N-representability conditions along a potential curve: starting from two C–N σ bonds and two lone pairs of the molecule CN([SiH3])CO

We compare three geometries.
A. The molecule C₂H₉NOSi (SMILES CN([SiH3])CO, with its heavy atoms numbered from the left). Bond lengths in Å: C1–N 1.44; N–C4 1.43.
B. The molecule C₂H₉NOSi, with its N–C4 bond stretched from 1.43 to 1.90 Å. Bond lengths in Å: C1–N 1.44.
C. The molecule C₂H₉NOSi, with its N–C4 bond stretched from 1.43 to 2.70 Å. Bond lengths in Å: C1–N 1.45.

We keep 8 electrons in 6 atom-centred combinations of RHF/6-31G* orbitals, and freeze the other 42. They are 1 = sp(N→C4), 2 = sp(C4→N), 3 = sp(C1→N), 4 = sp(N→C1), 5 = p(O), 6 = p(N). At B, 6 = sp(N). At C, 1 = p(N→C4) and 6 = sp(N).

H = Σ h_pq E_pq + ½ Σ (pq|rs)(E_pq E_rs − δ_qr E_ps), where E_pq = a_p†a_q + b_p†b_q, and a and b annihilate up and down electrons. Our bounds are for this finite model, defined by these rounded integrals, with h_pq = h_qp, (pq|rs) = (qp|rs) = (rs|pq) and all others zero. Repulsion integrals under 10 were replaced by their mean field. All energies are in millihartree. H leaves out the nuclear repulsion and the frozen electrons' energy, which change with the geometry, so only the gaps can be compared between geometries. Each integral is given at A/B/C.
h11 = −4047/−3644/−3217, h22 = −3081/−2613/−2130, h33 = −2743/−2648/−2531, h44 = −3979/−3786/−3587, h55 = −2641/−2497/−2287, h66 = −3559/−3359/−3248, h12 = −509/−183/−2, h13 = −100/−56/−2, h14 = −154/−124/−45, h15 = −20/−16/−11, h16 = −69/−83/−46, h23 = −65/−28/0, h24 = −97/−4/23, h25 = 77/88/88, h26 = 16/−20/−5, h34 = −485/−501/−494, h35 = 1/0/0, h36 = −35/−47/−65, h45 = −2/0/4, h46 = −74/−108/−128, h56 = −24/−12/−3
(11|11) = 947/776/628, (11|22) = 533/388/256, (11|33) = 391/385/374, (11|44) = 743/697/645, (11|55) = 244/209/165, (11|66) = 642/596/559, (22|22) = 793/686/586, (22|33) = 271/229/181, (22|44) = 398/311/223, (22|55) = 328/326/322, (22|66) = 387/302/224, (33|33) = 771/773/773, (33|44) = 523/523/520, (33|55) = 182/160/131, (33|66) = 377/376/372, (44|44) = 945/945/938, (44|55) = 214/185/148, (44|66) = 639/638/636, (55|55) = 766/774/781, (55|66) = 213/180/145, (66|66) = 628/640/670
(12|12) = 17/11/0, (14|14) = 70/66/57, (16|16) = 60/47/46, (34|34) = 16/16/16, (46|46) = 58/58/57
(11|12) = 13/0/−12, (11|13) = 27/18/0, (11|14) = 27/29/16, (11|16) = 18/24/17, (11|25) = 11/0/0, (11|34) = −16/0/0, (22|12) = 26/0/−19, (22|13) = 16/12/0, (22|14) = 18/18/0, (22|16) = 0/16/18, (22|24) = −20/0/0, (22|25) = 16/10/0, (22|26) = −20/0/0, (22|46) = −10/0/0, (33|13) = −18/−20/−16, (33|14) = 20/0/0, (33|24) = 16/0/0, (33|34) = 22/21/22, (33|36) = −12/−15/−22, (33|46) = 12/15/21, (44|12) = −14/−20/−18, (44|14) = 28/15/0, (44|24) = 28/0/0, (44|34) = 10/11/10, (44|46) = 20/24/34, (55|12) = 0/0/−14, (55|26) = −17/0/0, (66|12) = 0/−10/−10, (66|13) = 14/10/0, (66|16) = 26/20/0, (66|24) = 14/0/0, (66|36) = 10/13/17, (66|46) = 25/30/33
(14|16) = 0/0/16, (16|46) = 18/0/0

We want one set of conditions that bounds the energy E of the lowest singlet well at all three geometries. Which are needed where? The variational 2-RDM (two-electron reduced density matrix) lower bound, or bootstrap, is a semidefinite program. Its unknowns are the one- and two-body moments (expectation values), and it minimizes ⟨H⟩ under conditions that the true state meets. The moments that it finds, the minimizer, need not be those of any state. They can be taken real, and averaged over spin rotations. We start with the sum rules ⟨N⟩ = 8, ⟨E_pq N⟩ = 8⟨E_pq⟩ and ⟨S²⟩ = 0, and with ⟨O†O⟩ ≥ 0 for every O that removes two electrons (the P condition), adds two (Q) or moves one (G). At each step we try further conditions, going on to larger ones, up to a limit, if none gains much. We shortlist them by their results, and from that list keep the cheapest that lowers the largest gap at least three quarters as much as the best.

For orbital 1, say, α1 = a1†a1, β1 = b1†b1, α1′ = 1 − α1, n1 = E11, m1 = 2 − n1, q1 = n1 − 1, S1 is its spin, and z1 and s1 project on zero and single occupation. Numbers are computed in floating point unless they are called proved. Proved bounds are rounded outwards. Unproved energies and gains can be off by 1 in their last digit, as we round them so that they add up. Working uses the printed numbers, an expectation value given without working uses the unrounded moments, and a 0 may be a small number rounded.

The upper bounds come from trial states. Their main configurations are given as the number of electrons in each orbital, with their weights rounded down.
At A, the lowest singlet eigenvector is at −16963.188, with 111122 31.5%, 201122 16.4%, 110222 15.9%, 112022 7.8%, 021122 7.7%, 200222 7.0%.
At B, the lowest singlet eigenvector is at −15447.019, with 111122 34.7%, 110222 17.7%, 201122 14.2%, 112022 8.5%, 200222 5.8%, 021122 5.0%.
At C, the lowest singlet eigenvector is at −14235.335, with 111122 41.5%, 110222 21.4%, 112022 9.9%, 201122 8.9%, 200222 3.6%, 202022 2.7%.

Step 1. P, Q and G leave gaps of 1.063, 1.541 and 1.966.

We look at A. We show a few of the moments, rounded, in units of 10⁻⁴. We mostly pick ones that differ a lot from the trial state's, or that a test below depends on.
moment | meaning | trial state | minimizer
S1·S4 | spin correlation of sp(N→C4) and sp(N→C1) | 93 | 124
S2·S3 | spin correlation of sp(C4→N) and sp(C1→N) | 90 | 120
S2·S4 | spin correlation of sp(C4→N) and sp(N→C1) | −95 | −123
S3·S4 | spin correlation of sp(C1→N) and sp(N→C1) | −4272 | −4294
E16² | a pair from p(N) to sp(N→C4) | −105 | −129
E46² | a pair from p(N) to sp(N→C1) | −109 | −131
E31q4 | an electron from sp(N→C4) to sp(C1→N), times excess electrons in sp(N→C1) | −68 | −47
Against the trial state, the minimizer changes the terms of H that move no electrons by −1.86. Among the others, it saves most on moving a pair from p(N) to sp(N→C4) (−0.14), then a pair from p(N) to sp(N→C1) (−0.13), then an electron from sp(N→C4) to sp(C1→N) (−0.06).

To find the numbered tests, we scan thousands of simple inequalities at the minimizer, and pick a few that it breaks, favouring short ones with a large estimated gain.

Erdahl's T2 condition is ⟨O†O + OO†⟩ ≥ 0 for any sum O of products of a creator followed by two annihilators. The three-body terms cancel.
(1) This tests the amplitude for moving an electron from sp(N→C4) to sp(C1→N) with the T2 operators u = b3†a3a4, v = b1†a3a4 and w = b1†a1a4, writing (u,v) for ⟨u†v + vu†⟩.
(u,u) = ⟨α3β3′α4 + α3′β3α4′⟩ = ⟨½ s3 + ⅔ S3·S4⟩ = ½(5730) + ⅔(−4294) ≈ 2.3
(v,v) = ⟨β1′α3α4 + β1α3′α4′⟩ = ⟨¼ − ¼ q1q3 − ¼ q1q4 + ¼ q3q4 + ⅓ S1·S3 + ⅓ S1·S4 + ⅓ S3·S4⟩ = 2500 − ¼(87) − ¼(−85) + ¼(−4265) + ⅓(−125) + ⅓(124) + ⅓(−4294) ≈ 1.6
(w,w) = ⟨α1β1′α4 + α1′β1α4′⟩ = ⟨½ s1 + ⅔ S1·S4⟩ = ½(5663) + ⅔(124) ≈ 2914
(u,v) = ⟨b3†b1 − b3†b1α3 − b3†b1α4⟩ = ⟨⅙ E31 − ½ E31n3 − ⅓ E31q4 − ⅙ E41E34⟩ = ⅙(15) − ½(26) − ⅓(−47) − ⅙(44) ≈ −2.2
(u,w) = ⟨−a1†b3†b1a3⟩ = ⟨⅔ S1·S3⟩ = ⅔(−125) ≈ −83
(v,w) = ⟨−a3†a1β1 + a3†a1α4⟩ = ⟨−⅓ E31 + ½ E31m1 + ⅙ E31q4 − ⅙ E41E34⟩ = −⅓(15) + ½(−5) + ⅙(−47) − ⅙(44) ≈ −22.7
For O = 20u + 14v + w, (O,O) = 400(2.3) + 196(1.6) + 2914 + 560(−2.2) + 40(−83) + 28(−22.7) = −1040, which is impossible. The trial state gives 1678.

We look at B.
moment | meaning | trial state | minimizer
S1·S4 | spin correlation of sp(N→C4) and sp(N→C1) | 126 | 185
S2·S3 | spin correlation of sp(C4→N) and sp(C1→N) | 111 | 168
S2·S4 | spin correlation of sp(C4→N) and sp(N→C1) | −135 | −188
S3·S4 | spin correlation of sp(C1→N) and sp(N→C1) | −4255 | −4284
E46² | a pair from sp(N) to sp(N→C1) | −112 | −176
Against the trial state, the minimizer changes the terms of H that move no electrons by −2.59. Among the others, it saves most on moving a pair from sp(N) to sp(N→C1) (−0.37), then a pair from sp(N) to sp(N→C4) (−0.12).

(2) This tests the amplitude for moving an electron from sp(C4→N) to sp(N→C1) with the T2 operators u = b4†a2a4, v = b3†a2a3 and w = b3†a3a4.
(u,u) = ⟨α2α4β4′ + α2′α4′β4⟩ = ⟨½ s4 + ⅔ S2·S4⟩ = ½(5727) + ⅔(−188) ≈ 2738
(v,v) = ⟨α2α3β3′ + α2′α3′β3⟩ = ⟨½ s3 + ⅔ S2·S3⟩ = ½(5733) + ⅔(168) = 2978.5
(w,w) = ⟨α3β3′α4 + α3′β3α4′⟩ = ⟨½ s3 + ⅔ S3·S4⟩ = ½(5733) + ⅔(−4284) = 10.5
(u,v) = ⟨−a3†b4†b3a4⟩ = ⟨⅔ S3·S4⟩ = ⅔(−4284) = −2856
(u,w) = ⟨−a3†b4†b3a2⟩ = ⟨−⅙ E42 − ⅙ E42q3 − ⅓ E32E43⟩ = −⅙(−210) − ⅙(194) − ⅓(−431) ≈ 146
(v,w) = ⟨−a4†a2α3 + a4†a2β3⟩ = ⟨⅙ E42 + ⅙ E42q3 + ⅓ E32E43⟩ = ⅙(−210) + ⅙(194) + ⅓(−431) ≈ −146
For O = 13u + 12v − 11w, (O,O) = 169(2738) + 144(2978.5) + 121(10.5) + 312(−2856) − 286(146) − 264(−146) = −1387.5, which is impossible. The trial state gives 716. Mixing in 1387.5/2103.5 ≈ 66% of the trial state would repair it, so alone it can close at most that much of the gap.

We look at C. The unit is now 10⁻⁵.
moment | meaning | trial state | minimizer
S1·S4 | spin correlation of p(N→C4) and sp(N→C1) | 1739 | 2537
S2·S3 | spin correlation of sp(C4→N) and sp(C1→N) | 1502 | 2285
S3·S4 | spin correlation of sp(C1→N) and sp(N→C1) | −42382 | −42767
E46 | an electron from sp(N) to sp(N→C1) | −1339 | −1329
E46² | a pair from sp(N) to sp(N→C1) | −1038 | −1925
Against the trial state, the minimizer changes the terms of H that move no electrons by −2.70. Among the others, it saves most on moving a pair from sp(N) to sp(N→C1) (−0.51).

(3) This tests the amplitude for moving an electron from sp(C1→N) to sp(N→C1) with the T2 operators u = b4†a3a4, v = b3†a3a4 and w = b1†a1a3.
(u,u) = ⟨α3α4β4′ + α3′α4′β4⟩ = ⟨½ s4 + ⅔ S3·S4⟩ = 170
(v,v) = ⟨α3β3′α4 + α3′β3α4′⟩ = ⟨½ s3 + ⅔ S3·S4⟩ = 176
(w,w) = ⟨α1β1′α3 + α1′β1α3′⟩ = ⟨½ s1 + ⅔ S1·S3⟩ = 36982
(u,v) = ⟨b4†b3 − b4†b3α3 − b4†b3α4⟩ = ⟨−½ E43n4 + ½ E43m3⟩ = 142
(u,w) = ⟨a1†b4†b1a4⟩ = ⟨−⅔ S1·S4⟩ = −1691
(v,w) = ⟨a4†b1†b3a1⟩ = ⟨⅙ E43 + ⅙ E43q1 + ⅓ E13E41⟩ = 308
For O = 19u − 15v + w, (O,O) = 361(170) + 225(176) + 36982 − 570(142) + 38(−1691) − 30(308) = −16486, which is impossible. The trial state gives 51310. So alone it can close at most 16486/67796 ≈ 24% of the gap.

T1 is like T2, but for products of three annihilators.
(4) This tests the amplitude for moving two electrons from sp(C4→N) to p(N→C4) and sp(N→C1) with the T1 operators u = b1a3a4, v = a1a3b4 and w = a2b2a3.
(u,u) = ⟨β1α3α4 + β1′α3′α4′⟩ = ⟨¼ + ¼ q1q3 + ¼ q1q4 + ¼ q3q4 − ⅓ S1·S3 − ⅓ S1·S4 + ⅓ S3·S4⟩ = 97
(v,v) = ⟨α1α3β4 + α1′α3′β4′⟩ = ⟨¼ + ¼ q1q3 + ¼ q1q4 + ¼ q3q4 + ⅓ S1·S3 − ⅓ S1·S4 − ⅓ S3·S4⟩ = 26848
(w,w) = ⟨α2β2α3 + α2′β2′α3′⟩ = ⟨½ − ½ s2 + ½ q2q3⟩ = 11223
(u,v) = ⟨−a1†b4†b1a4⟩ = ⟨⅔ S1·S4⟩ = 1691
(u,w) = ⟨a4†b1†b2a2⟩ = ⟨½ E12E42⟩ = −713
(v,w) = ⟨−a1†b4†b2a2⟩ = ⟨−½ E12E42⟩ = 713
For O = 15u − v + w, (O,O) = 225(97) + 26848 + 11223 − 30(1691) + 30(−713) − 2(713) = −13650, which is impossible. The trial state gives 16099.

Braces limit O to some orbitals. Three sets in braces give the orbitals for each of O's three factors. Doublet or quartet limits O to that spin. We can ask that a few orbitals have a positive reduced density matrix, with only the electron numbers and spins that the other orbitals can complete. Its higher moments are new unknowns, shared with any other condition on those orbitals.
A condition's cost is its number of Lagrange multipliers: one for an equation or inequality, and r(r + 1)/2 for each spin block with r rows, which makes 2034 for P, Q and G. Its gain is the rise in the bound when we add it and solve again.
To search for good orbitals for a type of condition, we estimate the gains of many choices at one geometry, solve with up to three of the most promising, and list the best at that geometry. Other candidates may just take the orbitals of a numbered test. In all we solve with 20 conditions, and list 13.
condition | cost | gain at A | gain at B | gain at C | largest gap
(2) alone | 1 | 0.000 | 0.142 | 0.016 | 1.950
(3) alone | 1 | 0.000 | 0.000 | 0.019 | 1.947
(4) with any coefficients | 6 | 0.000 | 0.000 | 0.074 | 1.892
T1 on {3,4,6} | 37 | 0.008 | 0.000 | 0.042 | 1.924
T2 on {1,3}†{4}{1,3} | 46 | 0.024 | 0.173 | 0.011 | 1.955
quartet T1 on {1,2,3,4,5} | 55 | 0.000 | 0.000 | 0.000 | 1.966
density matrix of {1,3,4} | 91 | 0.451 | 0.796 | 0.663 | 1.303
T1 on {2,3}{3,4}{1,2,3} | 101 | 0.061 | 0.255 | 0.293 | 1.673
doublet T2 on {1,2,4}†{4}{2,3,4} | 120 | 0.113 | 0.176 | 0.225 | 1.741
T1 on {1,2,3,4} | 220 | 0.283 | 0.470 | 0.394 | 1.572
doublet T2 on {1,2,3}†{1,4}{3,4} | 231 | 0.121 | 0.424 | 0.406 | 1.560
density matrices of {1,2,3}, {1,3,4} and {2,3,4} | 273 | 0.753 | 1.075 | 0.905 | 1.061
T2 on {2,3,4} | 423 | 0.090 | 0.202 | 0.229 | 1.737
We keep the density matrices of {1,2,3}, {1,3,4} and {2,3,4}, and the gaps become 0.310, 0.466 and 1.061.

Step 2. The largest gap is at C. The unit is now 10⁻⁴.
moment | meaning | trial state | minimizer
m6 | holes in sp(N) | 16 | 49
q2q4 | excess electrons in sp(C4→N) times excess electrons in sp(N→C1) | 74 | 98
S2·S6 | spin correlation of sp(C4→N) and sp(N) | −4 | −25
E36 | an electron from sp(N) to sp(C1→N) | 195 | 256
E21q3 | an electron from p(N→C4) to sp(C4→N), times excess electrons in sp(C1→N) | −1100 | −1118

(5) This tests the amplitude for moving an electron from p(N→C4) to sp(C4→N) with the T2 operators u = b2†a3a4, v = b1†a3a4 and w = b5†a4a6.
(u,u) = ⟨β2′α3α4 + β2α3′α4′⟩ = ⟨¼ − ¼ q2q3 − ¼ q2q4 + ¼ q3q4 + ⅓ S2·S3 + ⅓ S2·S4 + ⅓ S3·S4⟩ = 8
(v,v) = ⟨β1′α3α4 + β1α3′α4′⟩ = ⟨¼ − ¼ q1q3 − ¼ q1q4 + ¼ q3q4 + ⅓ S1·S3 + ⅓ S1·S4 + ⅓ S3·S4⟩ = 31
(w,w) = ⟨α4β5′α6 + α4′β5α6′⟩ = ⟨¼ m5 + ¼ m6 + ¼ q4m5 − ¼ q4m6 − ¼ m5m6 + ⅓ S4·S5 + ⅓ S4·S6 + ⅓ S5·S6⟩ = 200
(u,v) = ⟨b2†b1 − b2†b1α3 − b2†b1α4⟩ = ⟨−⅙ E21 − ⅓ E21q3 − ⅓ E21q4 − ⅙ E31E23 − ⅙ E41E24⟩ = 15
(u,w) = ⟨a6†b2†b5a3⟩ = ⟨⅙ E23E65 + ⅓ E63E25⟩ = −23
(v,w) = ⟨a6†b1†b5a3⟩ = ⟨⅙ E13E65 + ⅓ E63E15⟩ = 10
For O = 7u − 3v + w, (O,O) = 49(8) + 9(31) + 200 − 42(15) + 14(−23) − 6(10) = −141, which is impossible. The trial state gives 242. So alone it can close at most 141/383 ≈ 37% of the gap.

We solve with 10 conditions, and list 6.
condition | cost | gain at A | gain at B | gain at C | largest gap
(5) alone | 1 | 0.000 | 0.000 | 0.017 | 1.044
density matrix of {2,3,6} | 91 | 0.013 | 0.055 | 0.040 | 1.021
density matrix of {3,4,6} | 91 | 0.015 | 0.062 | 0.179 | 0.882
T2 on {1,2,5}†{4}{3,6} | 99 | 0.000 | 0.000 | 0.094 | 0.967
doublet T2 on {1,2,5}†{3,4,6}{3,4,6} | 378 | 0.003 | 0.000 | 0.080 | 0.981
T1 on {3,4}{1,4,6}{1,2,3,6} | 480 | 0.062 | 0.084 | 0.456 | 0.605
We keep T1 on {3,4}{1,4,6}{1,2,3,6}, and the gaps become 0.248, 0.382 and 0.605.

Step 3. The largest gap is at C. The unit is now 10⁻⁵.
moment | meaning | trial state | minimizer
m6 | holes in sp(N) | 155 | 303
z6 | sp(N) empty | 28 | 64
S2·S6 | spin correlation of sp(C4→N) and sp(N) | −37 | −123
E36 | an electron from sp(N) to sp(C1→N) | 1953 | 2092
E46² | a pair from sp(N) to sp(N→C1) | −1038 | −1453

(6) An odd number of electrons in sp(C4→N) and p(O) leaves a net spin. With Y = q2 − m5 and T = S2 + S5 + 2 S6, Y + 2Tz is odd, so its square is at least 1, and averaging over rotations gives 3Y² + 4T² ≥ 3.
⟨Y²⟩ = ⟨1 + m5 − s2 + 2 z5 − 2 q2m5⟩ = 100000 + 7328 − 76296 + 2(29) − 2(4493) = 22104
⟨T²⟩ = ⟨¾ s2 + ¾ s5 + 3 s6 + 2 S2·S5 + 4 S2·S6 + 4 S5·S6⟩ = ¾(76296) + ¾(7271) + 3(175) + 2(−2126) + 4(−123) + 4(−17) ≈ 58388
⟨3Y² + 4T² − 3⟩ = 3(22104) + 4(58388) − 300000 = −136, which is impossible. The trial state gives 457. So alone it can close at most 136/593 ≈ 23% of the gap.

T2′ extends T2 by letting each of its two squares add its own single annihilators, on any of the same orbitals, to O.
We solve with 26 conditions, and list 11. From a long list like this one we also drop some at random, but never the best of all at that geometry.
condition | cost | gain at A | gain at B | gain at C | largest gap
(6) alone | 1 | 0.000 | 0.004 | 0.003 | 0.602
density matrix of {2,5,6} | 91 | 0.001 | 0.019 | 0.046 | 0.559
quartet T1 | 210 | 0.000 | 0.000 | 0.000 | 0.605
T1 on {1,2,3,4} | 220 | 0.008 | 0.005 | 0.000 | 0.605
density matrix of {1,3,4,6} | 507 | 0.106 | 0.164 | 0.303 | 0.302
T1 on {2,3,4}{1,2,4,5}{1,3,4,5} | 796 | 0.026 | 0.037 | 0.039 | 0.566
T1 on {1,2,3,5,6} | 875 | 0.006 | 0.052 | 0.111 | 0.494
doublet T2 on {1,2,5}†{1,2,3,4}{1,2,3,4} | 1176 | 0.012 | 0.010 | 0.012 | 0.593
all of T1 | 2695 | 0.138 | 0.210 | 0.272 | 0.333
T2′ on {1,3,4,6} | 2928 | 0.051 | 0.083 | 0.173 | 0.432
T2 on {1,2,3,4,5}†{1,3,4}{2,3,4} | 2950 | 0.059 | 0.083 | 0.065 | 0.540
We keep the density matrix of {1,3,4,6}, and the gaps become 0.142, 0.218 and 0.302.

Step 4. The largest gap is at C. The unit is now 10⁻⁴.
moment | meaning | trial state | minimizer
m6 | holes in sp(N) | 16 | 23
q1q4 | excess electrons in p(N→C4) times excess electrons in sp(N→C1) | −39 | −52
S2·S6 | spin correlation of sp(C4→N) and sp(N) | −4 | −7
E25 | an electron from p(O) to sp(C4→N) | −2767 | −2778
E42 | an electron from sp(C4→N) to sp(N→C1) | −524 | −553

We solve with 7 conditions, and list 5.
condition | cost | gain at A | gain at B | gain at C | largest gap
density matrix of {1,2,3,4} | 507 | 0.092 | 0.142 | 0.212 | 0.090
T1 on {1,2,3,4,5} | 875 | 0.017 | 0.036 | 0.066 | 0.236
density matrices of {1,2,3,4} and {1,2,4,5} | 1014 | 0.109 | 0.163 | 0.243 | 0.059
doublet T2 on {1,2,3,4}†{1,2,4}{1,2,3,4} | 1830 | 0.017 | 0.040 | 0.042 | 0.260
doublet T2 on {1,2,3,4} | 2080 | 0.019 | 0.043 | 0.047 | 0.255
We keep the density matrix of {1,2,3,4}, and the gaps become 0.050, 0.076 and 0.090.

The non-parallelity error, the largest gap less the smallest, has gone from 0.903 to 0.040. For comparison, P, Q and G would leave 0.192, 0.373 and 0.598 with all of T1 at a cost of 2695, or 0.003, 0.011 and 0.018 with all of T2′ at a cost of 30201.

For the conditions that we kept, the Lagrange multipliers write H as a constant plus terms with nonnegative expectation values (a sum-of-squares certificate, too long to print). Rounding them and the trial states, checking in exact arithmetic and rounding the result outwards proves −16963.238 ≤ E(A) ≤ −16963.187, −15447.095 ≤ E(B) ≤ −15447.018 and −14235.426 ≤ E(C) ≤ −14235.335.
Evaluating the certificate in the trial state shows where the remaining gap at C is, rounded so as to add up: 0.003 in P, 0.021 in Q, 0.034 in G, 0.002 in the density matrices of {1,2,3}, {1,3,4} and {2,3,4}, 0.013 in the density matrix of {1,3,4,6} and 0.017 in the density matrix of {1,2,3,4}. The other condition has under 0.001.